Casimir bounds for Cu₉ as a 9-site fragment of the body-centred cubic lattice

All 9 sites are Cu²⁺ (s = 1/2). H = Σ J Sᵢ·Sⱼ over 12 bonds (model values, cm⁻¹):
J = 30 on 2–5, 2–6, 3–8, 4–9, 5–8, 6–9
J = 10 on 1–3, 1–4, 2–3, 2–4, 3–7, 4–7
Bound E₀, the lowest of its 512 energies, by splitting H into solvable pieces.

Bounds are rounded outwards (lower ones down, upper ones up). Gaps, the slack and its shares come from the printed numbers.

If H is a sum of pieces, E₀ is at least the sum of their lowest eigenvalues. S(A) sums the spins on the sites A, so S(A)² = Σ s(s+1) + 2Σ Sᵢ·Sⱼ. Two such spins of sizes a and b, coupled to c (written a ⊗ b → c), have S(A)·S(B) = [c(c+1) − a(a+1) − b(b+1)]/2. Images are under the 4 symmetries generated by (3 4)(5 6)(8 9) and (1 7).

Minimizing each bond, E₀ ≥ −6×10×(1/2)×(1/2 + 1) − 6×30×(1/2)×(1/2 + 1) = −180. That would need S₂·S(3,4,5,6) = −4×0.75 = −3, below its minimum −1.5.

A star is a site with some of its neighbours. A linear program shares the couplings among stars:
  10 S₃·S(1,2,7,8) ≥ −10×(1/2)×(2 + 1) = −15; likewise S₄·S(1,2,7,9)
  20 S₂·S(5,6) ≥ −20×(1/2)×(1 + 1) = −20
  10 S₅·S(2,8) ≥ −10×(1/2)×(1 + 1) = −10; likewise S₆·S(2,9)
  20 S₈·S(3,5) ≥ −20×(1/2)×(1 + 1) = −20; likewise S₉·S(4,6)
Pairs in several pieces get their full J: 20 + 10 = 30 on 2–5, 3–8, 5–8 (and pairs equivalent by symmetry). So E₀ ≥ −2×15 − 20 − 2×10 − 2×20 = −110. Bicliques such as S(3,4)·S(1,2,7) gain nothing.

Any state's mean energy bounds E₀ from above. A collinear state with 3, 4, 5, 6 down satisfies every bond and gives −6×7.5 − 6×2.5 = −60. In a coupled state Sᵢ acts as gᵢS(A) (projection theorem), with g = 1 at first. Joining A to B adds the energy K times the product S(A)·S(B), where K = Σ J gᵢgⱼ over the bonds between them:
  Align S(1,7) to 1: g = 1/2.
  Align S(3,5) to 1: g = 1/2.
  Align S(4,6) to 1: g = 1/2.
  S(3,5) with S₈, 1 ⊗ 1/2 → 1/2: product (0.75 − 2 − 0.75)/2 = −1, K = 2×30×(1/2) = 30, energy −30; g scales by (2 − 1)/0.75 = 4/3 and −1/3.
  S(4,6) with S₉, 1 ⊗ 1/2 → 1/2: product (0.75 − 2 − 0.75)/2 = −1, K = 2×30×(1/2) = 30, energy −30; g scales by (2 − 1)/0.75 = 4/3 and −1/3.
  S(3,5,8) with S(4,6,9), 1/2 ⊗ 1/2 → 1: product (2 − 0.75 − 0.75)/2 = 0.25, K = 0, energy 0; g scales by 1/2 and 1/2.
  S₂ with S(3,4,5,6,8,9), 1/2 ⊗ 1 → 1/2: product (0.75 − 0.75 − 2)/2 = −1, K = 2×10×(1/3) + 2×30×(1/3) = 80/3, energy −80/3; g scales by (0.75 − 1)/0.75 = −1/3 and 4/3.
  S(1,7) with S(2…6,8,9), 1 ⊗ 1/2 → 1/2: product (0.75 − 2 − 0.75)/2 = −1, K = 4×10×(4/9)×(1/2) = 80/9, energy −80/9.
So E₀ ≤ −2×30 − 80/3 − 80/9 = −860/9, with S = 1/2.

method | certified E₀ | relative gap to −100.18
12 bonds | ≥ −180.00 | 80%
+ 39 stars | ≥ −110.00 | 9.8%
+ 6 bicliques | ≥ −110.00 | 9.8%
+ mixtures of S(A)², S(B)², S(A)·S(B) (0.1 s) | ≥ −110.00 | 9.8%
SDP, ⟨O†O⟩ ≥ 0 for O linear in the spins (17 moments, <0.1 s) | ≥ −180.01 | 80%
SDP, O quadratic (152 moments, 0.1 s) | ≥ −100.43 | 0.25%
collinear | ≤ −60.00 | 40%
coupled | ≤ −95.55 | 4.6%
diagonalization (blocks ≤ 48, <0.1 s) | −100.19 to −100.18 | 0

Uncertified ⟨Sᵢ·Sⱼ⟩, averaged over images, in the ground state (coupled state in brackets): −0.316 (−0.222) on 1–3, −0.252 (−0.333) on 2–3, −0.424 (−0.333) on 2–5, −0.482 (−0.500) on 3–8, −0.470 (−0.500) on 5–8. The last split's slack, −100.18 + 110 = 9.82, divides among its pieces by how far their means in that state (from unrounded correlations) exceed their minima:
piece | mean | minimum | share with images
20 S₂·S(5,6) | −16.95 | −20 | 31%
10 S₃·S(1,2,7,8) | −13.66 | −15 | 27%
10 S₅·S(2,8) | −8.93 | −10 | 22%
20 S₈·S(3,5) | −19.03 | −20 | 20%

Diagonalization finds S = 1/2 for the ground state. It puts other total spins, led by 3/2, above −87.90, so at least 12.28 cm⁻¹ higher.